Bosons with three-body repulsion on the square–octagon lattice at filling 1

Each site of the infinite square–octagon lattice (the 4.8.8 tiling, whose squares are joined by link bonds) holds any number of bosons, n = b†b. A site has 2 square bonds and 1 link bond.
H = −Σ_square K_ij − ½ Σ_link K_ij + Σ u_i, with K_ij = b_i†b_j + h.c. and u = 2n(n − 1) + 4n(n − 1)(n − 2).
Bound e, the lowest energy per site at mean density ⟨n⟩ = 1.

Bounds and percentage ranges are rounded outwards (lower ends down, upper ends up). Gaps and other percentages come from the printed numbers.

Anderson's bound writes H as a sum of overlapping cluster Hamiltonians h, each at least its lowest level. Single bonds need no chemical potential here. Each h conserves N = Σ n, so small N can be diagonalized (levels at or near the minimum are rounded down, to certified floors). For the tail of large N, h is bounded by a sum of one-site floors, since ±K_ij ≤ n_i + n_j.
A square bond has h = −K₁₂ + 0.4(u₁ + u₂). On |1, 1⟩, |2, 0⟩ (symmetrized) it is [0, −2; −2, 1.6]. For N = 0…3 the lowest levels are 0, −1, −1.3541, −0.6. For whole n the floor is 1.6n³ − 4n² + 1.4n ≥ 0.6n − 1.6 on each end, so h ≥ 0.6N − 3.2, which is at least −0.8 from N = 4 on.
A link bond has 1/2 times the h of a square bond.
So e ≥ −1.3541 + 1/2 × (−0.6771) ≥ −1.693.

For the star of bonds around a site, let h be 0.63u − 0.54n at the centre, plus the mean of 0.33u − 0.01n − K over its 2 square neighbours, plus 0.04u + 0.1n − 0.25K for its link neighbour. For N = 0…8 the lowest levels are 0, −1.065, −1.545, −1.759, −1.7856, −1.641, −1.24, −0.414, 0.956. For whole n the floor is 2.52n³ − 6.3n² + 1.99n ≥ 2n − 5.06 on the centre, 0.66n³ − 1.65n² + 0.485n ≥ 2n − 4.35 on each of 2 tips and 0.16n³ − 0.4n² + 0.09n ≥ 2n − 5.01 on one tip, so h ≥ 2N − 18.77, which is at least −0.77 from N = 9 on. The stars add up to H with u replaced by u − 0.45n, so e ≥ 0.45 − 1.7856 ≥ −1.336.

Trial states bound e from above. The best Gutzwiller product of one-site states that was found has probabilities P(0), P(1), … ≈ 0.192, 0.618, 0.188, 0.002, <0.001, … with |⟨b⟩| = 0.86. From its unrounded amplitudes, on-site energy 0.822 and hopping −1.847 give e ≤ −1.025. Products of clusters of 2 sites, holding 1/2 of the square bonds, give −1.073. Those of 4 sites, holding all the square bonds, give −1.145.

In the table, a cluster's bonds first have equal weights within a class, each with its share of its ends. Then each u, n and bond gets its own weight. The chemical potential is optimized for every entry. Sectors up to the listed N (lower for a row's smaller clusters) are certified one by one, on symmetric states, which hold the lowest level by Perron–Frobenius. A double star is a bond and every bond that touches it. 'With all neighbours' adds every adjacent site, and all bonds among them. Gaps from the reweighted bounds to −1.145 are relative to T = 1.92, the size of the hopping energy in the cluster product.
clusters | sites | N ≤ | states in the largest sector | e ≥ (equal) | e ≥ (reweighted) | gap | seconds
bonds | 2, 2 | 24 | 13 | −1.693 | −1.693 | 29% | 0.1
stars | 4 | 8 | 95 | −1.348 | −1.336 | 9.9% | 0.1
4-rings + link bonds | 4, 2 | 8 | 29 | −1.422 | −1.420 | 14% | 0.06
double stars | 6, 6 | 12 | 3108 | −1.292 | −1.261 | 6.0% | 1
bonds with all neighbours | 6, 6 | 12 | 3108 | −1.280 | −1.254 | 5.7% | 2
4-rings with all neighbours | 8 | 19 | 85514 | −1.228 | −1.225 | 4.2% | 68

Once averaged over the lattice's symmetries, a state has the same ⟨n⟩, ⟨u⟩ and ⟨K⟩ throughout each class, and reweighting exploits that. The optimum of the equally weighted 4-rings with all neighbours has these uncertified averages:
part | averages | its best share of the class's u or K
α: 4 sites of degree 3 | ⟨n⟩ = 1.00, ⟨u⟩ = 0.77 | 0.93
β: 4 sites of degree 1 | ⟨n⟩ = 1.00, ⟨u⟩ = 0.61 | 0.07
4 square bonds α–α | ⟨K⟩ = 1.62 | 1.00
4 link bonds α–β | ⟨K⟩ = 1.42 | 1.00
After reweighting, ⟨u⟩ = 0.76 on sites, ⟨K⟩ = 1.61 on square bonds and ⟨K⟩ = 1.47 on link bonds. Leaving the weights of n or of u unoptimized gives −1.225 or −1.228. With all weights free, also making equivalent sites agree on every P(n) up to n = 4 adds nothing visible. At the reweighted optimum (−1.225) the 8-site cluster has N = 8, and P(n) ≈ 0.180, 0.642, 0.177, 0.001, <0.001, … on a site of degree 3, against 0.184, 0.634, 0.180, 0.002, <0.001, … in the cluster product. Thus −1.225 ≤ e ≤ −1.145, and the Gutzwiller bound is too high by 6.2% to 11% of T.

With the hopping scaled by s, using reweighted bonds with all neighbours:
s | e ≥ | Gutzwiller e ≤ | its largest |⟨b⟩|
1/4 | −0.078 | 0.000 | 0
1/2 | −0.348 | −0.193 | 0.73
3/4 | −0.770 | −0.580 | 0.82
5/4 | −1.766 | −1.499 | 0.88
3/2 | −2.294 | −1.991 | 0.89
2 | −3.383 | −3.014 | 0.91
As e is concave in s, the true hopping energy at s = 1 is at least (−3.383 + 1.145)/1 = −2.238 and at most (−1.145 + 0.348)/0.5 = −1.594.